Binary alloy on the three-layer fcc(111) film, with V₁, V₁′, V₁″, W and ε_B

The infinite three-layer fcc(111) film consists of the integer points (x, y, z) with x − y ≡ z mod 3 and z = 0, 2 (type A) or 1 (type B), with metric R² = x² + xy + y² + 2z². Each site has an occupation n = 0 or 1, and H = Σ V nᵢnⱼ + Σ W nᵢnⱼnₖ, counting each pair once, with couplings labelled by symmetry class. A solute atom also costs ε_B on type B. A solute atom has n = 1, and a host atom n = 0. W acts on every image of the equilateral triangle (2,−1,0), (0,0,0), (1,1,0) (2/3 per site).

class | R² | example | pairs per site
1 | 3 | (0,0,0) to (1,1,0), A–A | 2
1′ | 3 | (0,0,0) to (1,0,1), A–B | 2
1″ | 3 | (1,0,1) to (0,2,1), B–B | 1

Bound the least energy per site E₀ at each concentration θ from 0 to 1/2, for (V₁, V₁′, V₁″, W, ε_B) = (8, 3, 8, 2, 1).

With spatial averages θ = ⟨n⟩, P = ⟨nᵢnⱼ⟩ and T = ⟨nᵢnⱼnₖ⟩, the energy per site is E = 2V₁P₁ + 2V₁′P₁′ + V₁″P₁″ + (2/3)WT + (1/3)ε_B θ_B. An inequality that holds in every state of a small cluster can be averaged over all the cluster's symmetry images. That makes it a linear constraint on these moments in any configuration, periodic or not. Below, a, b, c, … are the values on a cluster's sites, in order, and brackets give the classes of their pairs. Coexisting domains of two structures attain the chord between their points (θ, E). Kanamori's method proves a chord to be E₀ by writing E minus the chord as a sum of nonnegative terms. Overall θ = (2θ_A + θ_B)/3.

For (8, 3, 8, 2, 1), E = (1/3)θ_B + 16P₁ + 6P₁′ + 8P₁″ + (4/3)T. A search of periodic cells suggests these structures, with moments (θ_A, θ_B, P₁, P₁′, P₁″, T):
I: the pure host; (0, 0, 0, 0, 0, 0); θ = 0, E = 0
II: solute atoms only where 3x + z ≡ 0, 2 mod 9 (9-site cell); (1/3, 0, 0, 0, 0, 0); θ = 2/9, E = 0
III: solute atoms only at (0,0,0), (0,2,1), (2,0,2), with periods (2,2,0), (−2,4,0) (12-site cell); (1/4, 1/4, 0, 0, 0, 0); θ = 1/4, E = 1/12
IV: solute atoms only where 3x + z ≡ 0, 2, 4 mod 9 (9-site cell); (1/3, 1/3, 0, 1/9, 0, 0); θ = 1/3, E = 7/9
V: solute atoms only where x + y ≡ 0 mod 2 (6-site cell); (1/2, 1/2, 1/6, 1/6, 1/6, 0); θ = 1/2, E = 31/6

Chord I–II is exact, as E = (1/3)θ_B + 16P₁ + 6P₁′ + 8P₁″ + (4/3)T ≥ 0.
On the regular tetrahedron a (2,−1,0), b (0,0,0), c (1,1,0), d (1,0,1) [types AAAB; ab, ac, bc in class 1; ad, bd, cd in 1′], the integer N = a+b+c+d has ⟨N⟩ = 3θ_A + θ_B and ⟨N²⟩ = 3θ_A + θ_B + 6P₁ + 6P₁′, so (N−1)(N−2) ≥ 0 gives L₁ = 1 − 3θ_A − θ_B + 3P₁ + 3P₁′ ≥ 0.
Chord II–III is exact, as E − (3θ − 2/3) = (2/3)L₁ + 14P₁ + 4P₁′ + 8P₁″ + (4/3)T ≥ 0.
On the regular tetrahedron a (0,0,0), b (0,−1,1), c (1,0,1), d (−1,1,1) [types ABBB; ab, ac, ad in 1′; bc, bd, cd in 1″], N = a+b+c+d has ⟨N⟩ = θ_A + 3θ_B and ⟨N²⟩ = θ_A + 3θ_B + 6P₁′ + 6P₁″, so (N−1)(N−2) ≥ 0 gives L₂ = 1 − θ_A − 3θ_B + 3P₁′ + 3P₁″ ≥ 0.
Chord III–IV is exact, as E − ((25/3)θ − 2) = (16/9)L₁ + (2/9)L₂ + (32/3)P₁ + (22/3)P₁″ + (4/3)T ≥ 0.
On (2,−1,0), (0,0,0), (1,1,0) [types AAA; all pairs in class 1], (a+b+c−1)(a+b+c−2) ≥ 0 gives L₃ = 1 − 3θ_A + 3P₁ ≥ 0.
On (1,0,1), (2,1,1), (0,2,1) [types BBB; all pairs in class 1″], (a+b+c−1)(a+b+c−2) ≥ 0 gives L₄ = 1 − 3θ_B + 3P₁″ ≥ 0.
Chord IV–V is exact, as E − ((79/3)θ − 8) = (4/9)L₁ + (14/9)L₂ + (44/9)L₃ + (10/9)L₄ + (4/3)T ≥ 0.

The formation energies E − (95/3)θ are −190/27 (II), −47/6 (III), −88/9 (IV) and −32/3 (V). A linear program at fixed θ also bounds E₀, starting from the range that the one-site moments leave each term alone (Fréchet's inequalities). The table gives its bound at the θ of II, III, IV and V as larger clusters are admitted, and the worst gap there, relative to the 220/81 by which IV beats a random arrangement with the same θ, which has E = 283/81.

θ | 2/9 | 1/4 | 1/3 | 1/2 | gap
each term alone (Fréchet) | 0 | 0 | 0 | 1/6 | 184%
plus L on ≤ 3 sites | 0 | 1/36 | 1/9 | 37/9 | 39%
plus L on ≤ 4 sites | 0 | 1/12 | 7/9 | 31/6 | 0

The searches whose results were kept took 0.02 s, with candidate clusters and inequalities already listed.